The lowest σ level of BH⁵⁺ at R = 0.14, by local energies

In atomic units and in the 3D continuum, one electron has h = −∇²/2 − 5/r₁ − 1/r₂, with the two centres fixed 0.14 apart. Bound its lowest energy E.

Final and intermediate bounds are rounded outwards (lower ones down, upper ones up), with their coefficients and those of P rounded in the safe direction. Gaps come from the printed bounds.

1. The united atom. Giving the centres 5/6 and 1/6 of the kinetic energy makes h an average of two atoms of charge 6: E ≥ −6²/2 = −18.

2. Separation. Put ξ = (r₁ + r₂)/0.14, η = (r₂ − r₁)/0.14, x = (1 − η)/2 and ψ = (ξ + c)^σ·e^(βη − pξ)P(x), with σ = 0.84/(2p) − 1. Then hψ/ψ + 2p²/0.14² = (GP/P − f)/(2r₁r₂), where y = 1/(ξ + c),
f = σ[2pc + σ + 1 − 2(p(c² − 1) + cσ)y + (σ − 1)(c² − 1)y²] and GP = x(1 − x)(4(p² − β²)P + 4βP′ − P″) + (1 − 2x)((2β − 0.56)P − P′).
By Barta's inequality, P > 0 and GP ≥ P·max f prove that h is at least −2p²/R², with R the distance between the centres. P comes from the power series, and a polynomial is nonnegative on [0, 1] if its coefficients' running sums are.
At p = 0.4078, σ = 0.84/0.8156 − 1 ≈ 0.029917, and c = 0.98 gives f ≤ 0.05473 − 0.00078y + 0.00115y² ≤ 0.05473 for 0 < y ≤ 1/1.98.
With β = 0.225, P = 1 − 0.1648x + 0.058x² has GP − 0.05473P = 0.00007 − 0.000069136x + 0.015952786272x² + 0.011450308608x³ − 0.02683679488x⁴, with running sums 0.00007, 0.000000864, 0.015953650272, 0.02740395888, 0.000567164.
So E ≥ −2·0.4078²/0.14² ≥ −16.9695.
At p = 0.4074, σ = 0.84/0.8148 − 1 ≈ 0.030928, and c = 0.98 gives f ≤ 0.05659 − 0.00087y + 0.00119y² ≤ 0.05659 for 0 < y ≤ 1/1.98.
With β = 0.25, P = 1 − 0.1166x + 0.0494x² + 0.0033x³ + 0.0015x⁴ has GP − 0.05659P = 0.00001 + 0.000093434x + 0.000188785936x² + 0.00095049364x³ + 0.007240369256x⁴ − 0.006565018272x⁵ − 0.00062084856x⁶, with running sums 0.00001, 0.000103434, 0.000292219936, 0.001242713576, 0.008483082832, 0.00191806456, 0.001297216.
So E ≥ −2·0.4074²/0.14² = −16.9362.

3. A trial state. Take e^(−0.4ξ)Y with Y = 1 + 0.3η + 0.06η². The volume element is (ξ² − η²)dξ dη. So for charges Z₁ and Z₂ and a decay rate w in ξ, ⟨h⟩ = 2⟨w²(ξ² − 1) + (1 − η²)Y′²/Y² − R(Z₁ + Z₂)ξ − R(Z₁ − Z₂)η⟩/(R²⟨ξ² − η²⟩), with separate averages over ξ and η. The weight e^(−0.8ξ) on ξ > 1 gives ⟨ξ⟩ = 9/4 and ⟨ξ²⟩ = 53/8. Also
Y² = 1 + 0.6η + 0.21η² + 0.036η³ + 0.0036η⁴ and (1 − η²)Y′² = 0.09 + 0.072η − 0.0756η² − 0.072η³ − 0.0144η⁴.
The weight Y² has mean 1.07072 on |η| < 1, and gives ⟨η⟩ = 185/956, ⟨η²⟩ = 24665/70266 and ⟨(1 − η²)Y′²/Y²⟩ = 387/6692. So
⟨h⟩ ≈ 2(0.4²·5.625 + 0.05783025 − 0.84·2.25 − 0.56·0.1935146)/(0.14²(6.625 − 0.3510233)), and ⟨h⟩ ≤ −16.9234.

Result: −16.9362 ≤ E ≤ −16.9234. Relative to the trial state's total binding, 16.9234, the gaps are 6.4% (united atom), 0.27% (P of degree 2) and 0.076% (P of degree 4). Numerical separation gives −16.9258 (uncertified), 0.0104 above the lower bound and 0.0024 below the upper. At p = 0.4074, the best functions of ξ and η would have max f ≈ 0.056431 and min GP/P ≈ 0.057073 (uncertified), where the proof has 0.05659 for both.
With the centres' own energy 5/0.14, the total lies between 18.7780 and 18.7909, at least 31.278 above the separated limit −25/2.

Second case. One electron has h = −∇²/2 − 5/r₁ − 1/r₂, with the two centres fixed 0.25 apart.

1. The united atom. As in the last case.

2. Separation. Put ξ = (r₁ + r₂)/0.25, η = (r₂ − r₁)/0.25, x = (1 − η)/2 and ψ = (ξ + c)^σ·e^(βη − pξ)P(x), with σ = 1.5/(2p) − 1. Then hψ/ψ + 2p²/0.25² = (GP/P − f)/(2r₁r₂), where y = 1/(ξ + c),
f = σ[2pc + σ + 1 − 2(p(c² − 1) + cσ)y + (σ − 1)(c² − 1)y²] and GP = x(1 − x)(4(p² − β²)P + 4βP′ − P″) + (1 − 2x)((2β − 1)P − P′).
At p = 0.709, σ = 1.5/1.418 − 1 ≈ 0.057828, and c = 0.97 gives f ≤ 0.1408 − 0.0016y + 0.0033y² ≤ 0.1409 for 0 < y ≤ 1/1.97.
With β = 0.4, P = 1 − 0.341x + 0.164x² has GP − 0.1409P = 0.0001 + 0.0033709x + 0.023951516x² + 0.23301562x³ − 0.224798736x⁴, with running sums 0.0001, 0.0034709, 0.027422416, 0.260438036, 0.0356393.
So E ≥ −2·0.709²/0.25² ≥ −16.0858.
At p = 0.7056, σ = 1.5/1.4112 − 1 ≈ 0.062925, and c = 0.967 gives f ≤ 0.15276 − 0.00189y + 0.00383y² ≤ 0.15279 for 0 < y ≤ 1/1.967.
With β = 0.4, P = 1 − 0.3528x + 0.1514x² − 0.0073x³ + 0.0086x⁴ has GP − 0.15279P = 0.00001 + 0.000269752x + 0.000238090768x² − 0.000165674152x³ + 0.041645266672x⁴ − 0.030111381504x⁵ − 0.011622774784x⁶, with running sums 0.00001, 0.000279752, 0.000517842768, 0.000352168616, 0.041997435288, 0.011886053784, 0.000263279.
So E ≥ −2·0.7056²/0.25² ≥ −15.9319.

3. A trial state. Take e^(−0.69ξ)Y with Y = 1 + 0.54η + 0.2η². The weight e^(−1.38ξ) on ξ > 1 gives ⟨ξ⟩ = 119/69 and ⟨ξ²⟩ = 16661/4761. Also
Y² = 1 + 1.08η + 0.6916η² + 0.216η³ + 0.04η⁴ and (1 − η²)Y′² = 0.2916 + 0.432η − 0.1316η² − 0.432η³ − 0.16η⁴.
The weight Y² has mean 9289/7500 on |η| < 1, and gives ⟨η⟩ = 432/1327, ⟨η²⟩ ≈ 0.3854298 and ⟨(1 − η²)Y′²/Y²⟩ = 1618/9289. So
⟨h⟩ ≈ 2(0.69²·2.499475 + 0.1741845 − 1.5·1.724638 − 0.3255463)/(0.25²(3.499475 − 0.3854298)), and ⟨h⟩ ≤ −15.9105.

Result: −15.9319 ≤ E ≤ −15.9105. Relative to the trial state's total binding, 15.9105, the gaps are 13.1% (united atom), 1.1% (P of degree 2) and 0.13% (P of degree 4). Numerical separation gives −15.9174 (uncertified). At p = 0.7056, the best functions of ξ and η would have max f ≈ 0.152625 and min GP/P ≈ 0.154042 (uncertified), where the proof has 0.15279 for both.
With the centres' own energy 5/0.25, the total lies between 4.0681 and 4.0895, at least 16.5681 above the separated limit −25/2.

Third case. One electron has h = −∇²/2 − 5/r₁ − 1/r₂, with the two centres fixed 0.41 apart.

1. The united atom. As in the last case.

2. Separation. Put ξ = (r₁ + r₂)/0.41, η = (r₂ − r₁)/0.41, x = (1 − η)/2 and ψ = (ξ + c)^σ·e^(βη − pξ)P(x), with σ = 2.46/(2p) − 1. Then hψ/ψ + 2p²/0.41² = (GP/P − f)/(2r₁r₂), where y = 1/(ξ + c),
f = σ[2pc + σ + 1 − 2(p(c² − 1) + cσ)y + (σ − 1)(c² − 1)y²] and GP = x(1 − x)(4(p² − β²)P + 4βP′ − P″) + (1 − 2x)((2β − 1.64)P − P′).
At p = 1.128, σ = 2.46/2.256 − 1 ≈ 0.090426, and c = 0.97 gives f ≤ 0.2965 − 0.0038y + 0.0049y² ≤ 0.2965 for 0 < y ≤ 1/1.97.
With β = 0.7, P = 1 − 0.54x + 0.32x² has GP − 0.2965P = 0.0035 + 0.027246x − 0.02636544x² + 1.05300096x³ − 1.00145152x⁴, with running sums 0.0035, 0.030746, 0.00438056, 1.05738152, 0.05593.
So E ≥ −2·1.128²/0.41² ≥ −15.1385.
At p = 1.1192, σ = 2.46/2.2384 − 1 ≈ 0.098999, and c = 0.964 gives f ≤ 0.32243 − 0.00322y + 0.00631y² ≤ 0.32243 for 0 < y ≤ 1/1.964.
With β = 0.6, P = 1 − 0.7625x + 0.4192x² − 0.1029x³ + 0.0424x⁴ has GP − 0.32243P = 0.00007 − 0.000012565x − 0.000041568x² + 0.000292566552x³ + 0.008917084224x⁴ + 0.149056141568x⁵ − 0.151386425344x⁶, with running sums 0.00007, 0.000057435, 0.000015867, 0.000308433552, 0.009225517776, 0.158281659344, 0.006895234.
So E ≥ −2·1.1192²/0.41² ≥ −14.9032.

3. A trial state. Take e^(−1.08ξ)Y with Y = 1 + η + 0.5η². The weight e^(−2.16ξ) on ξ > 1 gives ⟨ξ⟩ = 79/54 and ⟨ξ²⟩ = 3433/1458. Also
Y² = 1 + 2η + 2η² + η³ + 0.25η⁴ and (1 − η²)Y′² = 1 + 2η − 2η³ − η⁴.
The weight Y² has mean 103/60 on |η| < 1, and gives ⟨η⟩ = 52/103, ⟨η²⟩ = 323/721 and ⟨(1 − η²)Y′²/Y²⟩ = 48/103. So
⟨h⟩ ≈ 2(1.08²·1.354595 + 0.4660194 − 2.46·1.462963 − 1.64·0.5048544)/(0.41²(2.354595 − 0.4479889)), and ⟨h⟩ ≤ −14.8569.

Result: −14.9032 ≤ E ≤ −14.8569. Relative to the trial state's total binding, 14.8569, the gaps are 21.2% (united atom), 1.9% (P of degree 2) and 0.31% (P of degree 4). Numerical separation gives −14.8879 (uncertified). At p = 1.1192, the best functions of ξ and η would have max f ≈ 0.322214 and min GP/P ≈ 0.324637 (uncertified), where the proof has 0.32243 for both.
With the centres' own energy 5/0.41, the total lies between −2.7081 and −2.6617, at least 9.7919 above the separated limit −25/2.